Casimir inequalities for a spin-(½, 1, 1, 1) Heisenberg strip with four sites, one pentagon and one pendant spin per cell

Each cell n ∈ ℤ has spins aₙ, bₙ, cₙ and dₙ of lengths ½, 1, 1 and 1 (ħ = 1), and

H = Σₙ [aₙ·bₙ + aₙ·dₙ + bₙ·cₙ + bₙ·aₙ₊₁ + dₙ·bₙ₊₁].

Bound the ground-state energy per cell, e, in exact rationals by adding angular momenta.

Bounds and percentage ranges are rounded outwards (lower ends down, upper ends up). The gap and percentages come from the printed bounds.

Averaged over n, let x = ⟨aₙ·bₙ⟩, y = ⟨aₙ·dₙ⟩, z = ⟨bₙ·cₙ⟩, u = ⟨bₙ·aₙ₊₁⟩ and v = ⟨dₙ·bₙ₊₁⟩, so that e = x + y + z + u + v. A block here is two groups of spins, with one coupling inside each and one between them. The pairs in a group of total length A add up to [A(A + 1) − Σs(s + 1)]/2, and groups of lengths A ≥ B have a scalar product in [−B(A + 1), AB]. A block's lowest level is a linear inequality on the means, and a linear program combines these.

Single bonds give x ≥ −1, y ≥ −1, z ≥ −2, u ≥ −1 and v ≥ −2, so e ≥ −1 − 1 − 2 − 1 − 2 = −7.

Blocks of three spins:
- a₁·(b₁ + d₁) ≥ −½×(2 + 1), so x + y ≥ −3/2 (the last optimum had −2).
- a₂·(b₁ + b₂) ≥ −½×(2 + 1), so x + u ≥ −3/2 (was −2).
- a₂·(b₁ + d₂) ≥ −½×(2 + 1), so y + u ≥ −3/2 (was −2).
- b₂·(d₁ + c₂) ≥ −1×(2 + 1), so z + v ≥ −3 (was −4).
Then e = (1/2)(x + y) + (1/2)(x + u) + (1/2)(y + u) + (z + v) ≥ −3/4 − 3/4 − 3/4 − 3 = −21/4 = −5.25. An optimal point is x = −3/4, y = −3/4, z = −5/4, u = −3/4, v = −7/4.

Blocks of four spins:
- b₂·(d₁ + a₂ + c₂) ≥ −1×(5/2 + 1), so x + z + v ≥ −7/2 (was −15/4).
Then e = (x + z + v) + (y + u) ≥ −7/2 − 3/2 = −5. An optimal point is x = −1/2, y = −1, z = −2, u = −1/2, v = −1. Such blocks of five or six gain nothing in x, y, z, u and v alone.

All two-group blocks of up to six among seven consecutive spins (ordered a₁, b₁, c₁, d₁, a₂, …), with 24 unknowns, give e ≥ −4.7005 from 20 inequalities, a separate certificate that is not printed.

From above, take products of blocks in which two groups at full length are coupled to their least total spin. The projection theorem gives the moments, and a bond between blocks has their product. Periods of 1 and 2 cells were searched.
- Single spins, repeated every cell: point a₁, c₁, d₁ up and b₁ down. Then x = −1/2, y = 1/2, z = −1, u = −1/2 and v = −1, so e ≤ −5/2 = −2.5.
- Pairs, repeated every cell: couple d₁ with a₁ to total spin ½, pointing up, so that ⟨a₁·d₁⟩ = −1, ⟨dᶻ₁⟩ = 2/3 and ⟨aᶻ₁⟩ = −1/6; couple b₁ with c₁ to a singlet, so that ⟨b₁·c₁⟩ = −2. Then x = 0, y = −1, z = −2, u = 0 and v = 0, so e ≤ −3.
- Up to five spins, repeated every two cells: couple d₁ + c₂ (spin 2) with a₁ + b₂ (spin 3/2) to total spin ½, pointing up, so that, for example, ⟨a₁·d₁⟩ = −3/4, ⟨d₁·b₂⟩ = −3/2, ⟨dᶻ₁⟩ = 1/2, ⟨aᶻ₁⟩ = −1/6 and ⟨bᶻ₂⟩ = −1/3; likewise d₂ + c₃ with a₂ + b₃, pointing down. Then x = −1/18, y = −3/4, z = −3/2, u = 1/18 and v = −3/2, so e ≤ −15/4 = −3.75.

Numerically, locally translation-invariant density matrices on 8 spins certify e ≥ −4.467 (0.9 s for the best cluster tried), and a matrix-product state of bond dimension 32 certifies e ≤ −4.286 (1 s). The gap between the rational bounds −4.7005 (from all two-group blocks) and −15/4 is 0.951, about 22% of |e| ≈ 4.286. By the numerical bounds, the rational lower bound's own error is 24 to 44% of that gap.

The matrix-product state has x = −0.270, y = −0.783, z = −1.508, u = −0.423 and v = −1.301 (uncertified). Its excess over −5, which includes its own error, is the sum of each inequality's slack times its multiplier:

inequality | slack | multiplier | product
x + z + v ≥ −7/2 | 0.421 | 1 | 0.421
y + u ≥ −3/2 | 0.294 | 1 | 0.294

These products, from the rounded means, add up to 0.715.

With coupling J on the v bonds, e = x + y + z + u + Jv. Keep to coupled pairs. Other blocks then matter too, and give x + z ≥ −5/2, y + v ≥ −5/2, z + u + v ≥ −7/2, x + y + u ≥ −2, x + z + u + v ≥ −4 and u + v ≥ −5/2.

J | optimal x, y, z, u, v | e ≥
0 to 1 | −1/2, −1, −2, −1/2, −1 | −4 − J
1 to 2 | −1/2, −1, −3/2, −1/2, −3/2 | −7/2 − (3/2)J
2 to 4 | −1/2, −1/2, −1, −1/2, −2 | −5/2 − 2J